Boundary terms in a cluster bound for the extended Hubbard model on the triangular tube at n = 1

Spin-½ electrons move on an infinite one-dimensional lattice with sites A, B and C in each cell. Each cell's bonds, with the far end's cell offset in brackets, are of two types:
  α (legs): A–A(1), B–B(1), C–C(1), with t = 1
  β (rungs): A–B, A–C, B–C, with t = 1.5
Each site has four bonds.

  H = Σ_bonds [−t T_ij + V q_i q_j] + Σ_sites (U/2) q_i²,

with T_ij = Σ_σ (c†_iσ c_jσ + h.c.) and q_i = n_i − 1. Here V = −0.5 and U = 8. There is n = 1 electron per site, and e is the ground-state energy per site.

Take the cluster A0 B0 A1 B1 C1 C2, with sites numbered 1 to 6 in that order. Sites are named by position, so B1 is site B of cell 1. Which equalities between the means of equivalent operators raise its lower bound on e most, starting from equal weights?

Bounds are rounded outwards (lower ones down, upper ones up). Gaps and percentages come from the printed numbers.

Averaging a ground state over the lattice's symmetries keeps its energy and gives equivalent terms equal means. All sites are equivalent. So if a cluster operator h has the same total coefficient, for each type of term, as one cell of H − μ Σ q_i, then 3e = ⟨h⟩, which is at least the lowest level λ of h over all sectors of particle number and Sᶻ. Each bound has its own best μ, and a cluster's means refer to a mixture of the lowest states of h with the right density. The cluster has the bonds α 13 24 56, β 12 34 35 45. Equal weights give
  h = −(T_13 + T_24 + T_56) − 1.125(T_12 + T_34 + T_35 + T_45) + 2(q_1² + q_2² + q_3² + q_4² + q_5² + q_6²) − 0.5(q_1 q_3 + q_2 q_4 + q_5 q_6) − 0.375(q_1 q_2 + q_3 q_4 + q_3 q_5 + q_4 q_5) − μ[0.5(q_1 + q_2 + q_3 + q_4 + q_5 + q_6)],
and e ≥ −1.1883 at μ ≈ 0.00. The largest sector has 400 states. Some of the means that should agree are (uncertified)
  q_1² 0.147, q_3² 0.192, q_5² 0.211, q_6² 0.156;
  T_13 0.628, T_56 1.291;
  q_1 q_3 −0.041, q_5 q_6 −0.118;
  T_12 0.966, T_34 0.945, T_35 0.512;
  q_1 q_2 −0.088, q_3 q_4 −0.081, q_3 q_5 −0.042;
  q_1 0.004, q_3 −0.029, q_5 0.014, q_6 0.036.

Upper bounds come from trial states. Uncorrelated sites, filled at random so as to minimize just the on-site terms, have energy 0. A Hartree–Fock state in a doubled cell (local spins up to 0.44, hardly any net spin) gives e ≤ −0.5857. Matrix-product states of bond dimension 16, 40 and 100 give e ≤ −0.6472, −0.6787 and −0.6891. A gap is the distance from a lower bound to −0.6891, relative to the energy 0.6891 gained over the uncorrelated sites.

If operators F and G are equivalent in the lattice, a multiple of F − G may be added to h, and the best one forces ⟨F⟩ = ⟨G⟩. Below, operators are averaged over the permutations generated by (1 2)(3 4). We write S_i for the spin at i, X_ij = Σ_σ (c†_iσ c_jσ + h.c.)(n_i,−σ − ½), Y_ij = Σ_σ (c†_iσ c_jσ + h.c.)(n_i,−σ − n_j,−σ)² and S_ij = ½ c†_i σ c_j + h.c. (σ being the Pauli matrices). For the five types of operator whose means disagree most, among simple ones on up to three orbitals, imposing just the most violated relation gives
  T_56 − T_13, with mean 0.663: e ≥ −1.1606;
  Y_12 − Y_35, with mean 0.594: e ≥ −1.1609;
  Y_56 − Y_13, with mean 0.586: e ≥ −1.1574;
  T_12 − T_35, with mean 0.454: e ≥ −1.1736;
  S_3·S_5 − S_1·S_2, with mean 0.412: e ≥ −1.1490.
Each step below makes such trials and keeps the best, reoptimizing all coefficients. An arrow is a translation, and ~ another symmetry.
step | F | G | their sites | ⟨F⟩, ⟨G⟩ before | both after | lower bound | its rise as a share of the starting gap
1 | S_3·S_5 | S_1·S_2 | A1 C1 ~ A0 B0 | −0.043, −0.455 | −0.194 | −1.1490 | 7.9%
2 | Y_56 | Y_13 | C1 C2 ~ A0 A1 | 0.796, 0.548 | 0.734 | −1.1431 | 1.2%
3 | q_5² | q_6² | C1 → C2 | 0.225, 0.092 | 0.182 | −1.1122 | 6.2%
4 | S_3·S_14 | S_5·S_36 | A1 A0 B1 ~ C1 A1 C2 | 0.062, −0.255 | −0.196 | −1.0778 | 6.9%
5 | S_1·S_4 | S_1·S_5 | A0 B1 ~ A0 C1 | 0.129, −0.088 | 0.075 | −1.0410 | 7.4%
6 | X_32 | X_63 | A1 B0 ~ C2 A1 | 0.120, −0.002 | 0.080 | −1.0177 | 4.7%
7 | Y_36 | Y_15 | A1 C2 → A0 C1 | 0.021, −0.073 | −0.048 | −1.0132 | 0.9%
8 | q_3² T_56 | q_1² T_24 | A1 C1 C2 ~ A0 B0 B1 | 0.155, 0.080 | 0.122 | −1.0058 | 1.5%
9 | S_6·S_15 | S_1·S_36 | C2 A0 C1 ~ A0 A1 C2 | 0.123, 0.049 | 0.094 | −1.0024 | 0.7%
10 | S_3·S_4 | S_1·S_2 | A1 B1 → A0 B0 | −0.046, −0.199 | −0.143 | −0.9988 | 0.7%
11 | q_3² T_24 | q_3² T_56 | A1 B0 B1 ~ A1 C1 C2 | 0.163, 0.117 | 0.134 | −0.9887 | 2.0%
12 | X_14 | X_15 | A0 B1 ~ A0 C1 | 0.079, 0.021 | 0.049 | −0.9820 | 1.3%

At step 5 the largest mismatch, 0.294 between Y_12 and Y_34, would have gained 0.0058, against 0.0368 for the one kept. Steps 1, 2, 4, 5, 6, 7, 8, 9, 10, 11 and 12 bring in operators that h did not contain. Rounded to three decimals, the final certificate, at μ = 0.037, adds to h
  −0.184(S_3·S_5 − S_1·S_2) + 0.224(Y_56 − Y_13) + 2.022(q_5² − q_6²) + 0.83(S_3·S_14 − S_5·S_36) + 0.646(S_1·S_4 − S_1·S_5) + 0.945(X_32 − X_63) + 0.167(Y_36 − Y_15) + 1.338(q_3² T_56 − q_1² T_24) + 0.213(S_6·S_15 − S_1·S_36) + 0.506(S_3·S_4 − S_1·S_2) + 1.14(q_3² T_24 − q_3² T_56) + 0.68(X_14 − X_15).
With 0, 1, 2, … electrons the lowest levels are about 9.11, 4.77, 0.66, −1.91, −2.59, −2.946, −2.946, −2.946, −2.76, −1.87, 1.51, 5.33, 8.89. The proved minimum gives e ≥ −2.9464/3 ≥ −0.9822. A separate certificate, not shown, has less rounded coefficients, and its own minimum over all particle numbers gives −0.9820.

Optimizing the weights of H's terms imposes 12 relations and gives −1.0658. Whole families, with P_ij = c†_i↑ c†_i↓ c_j↓ c_j↑ + h.c. and R_kij = c†_k↑ c†_k↓ (c_i↓ c_j↑ + c_j↓ c_i↑) + h.c., add to that:
family | more relations | lower bound | share of that gap closed
+ S_k·S_ij | 19 | −0.9713 | 25%
+ X_ij | 12 | −0.9957 | 19%
+ q_k² T_ij | 19 | −0.9995 | 18%
+ Y_ij | 5 | −1.0324 | 8.9%
+ q_k² S_i·S_j | 19 | −1.0403 | 6.8%
+ S_i·S_j | 5 | −1.0426 | 6.2%
+ q_i² q_j² | 5 | −1.0534 | 3.3%
+ q_k T_ij | 19 | −1.0565 | 2.5%
+ q_k S_i·S_j | 19 | −1.0565 | 2.5%
+ R_kij | 19 | −1.0578 | 2.1%
+ P_ij | 5 | −1.0617 | 1.1%
+ q_i q_j² | 12 | −1.0630 | 0.7%
+ T_ij | 2 | −1.0645 | 0.3%
+ q_k q_i q_j | 6 | −1.0654 | 0.1%
+ q_i q_j | 2 | −1.0656 | 0.1%
+ the families on up to two orbitals together | 48 | −0.9584 | 29%
The first eight families' largest mismatches at the optimized weights are S_1·S_23 0.084 against S_3·S_15 −0.179; X_14 0.098 against X_63 −0.039; q_6² T_35 0.114 against q_3² T_12 0.028; Y_12 0.501 against Y_35 0.364; q_1² S_3·S_5 −0.008 against q_1² S_3·S_4 −0.029; S_3·S_5 −0.090 against S_1·S_2 −0.225; q_1² q_2² 0.064 against q_3² q_5² 0.047; q_6 T_34 0.032 against q_5 T_12 −0.006.
The last row took 3 s from a warm start, and the twelve chosen relations reach 90% of its gain over their starting point.

The gap 0.2693 of the best bound splits among the terms of H by the difference of their uncertified means:
term | coefficient per site | mean in the bound | in the best trial state | part of the gap
q_i² | 4 | 0.146 | 0.156 | 0.040
T_ij on α bonds | −1 | 0.963 | 0.382 | 0.581
q_i q_j on α bonds | −0.5 | −0.075 | −0.017 | −0.029
T_ij on β bonds | −1.5 | 0.419 | 0.641 | −0.333
q_i q_j on β bonds | −0.5 | −0.025 | −0.045 | 0.010

Result: −0.9584 ≤ e ≤ −0.6891, a gap of 39%. The lower bound comes from adding the families on up to two orbitals together, by a separate certificate that is not shown. The best mean-field energy found, −0.5857, is too high by 0.1034 to 0.3727.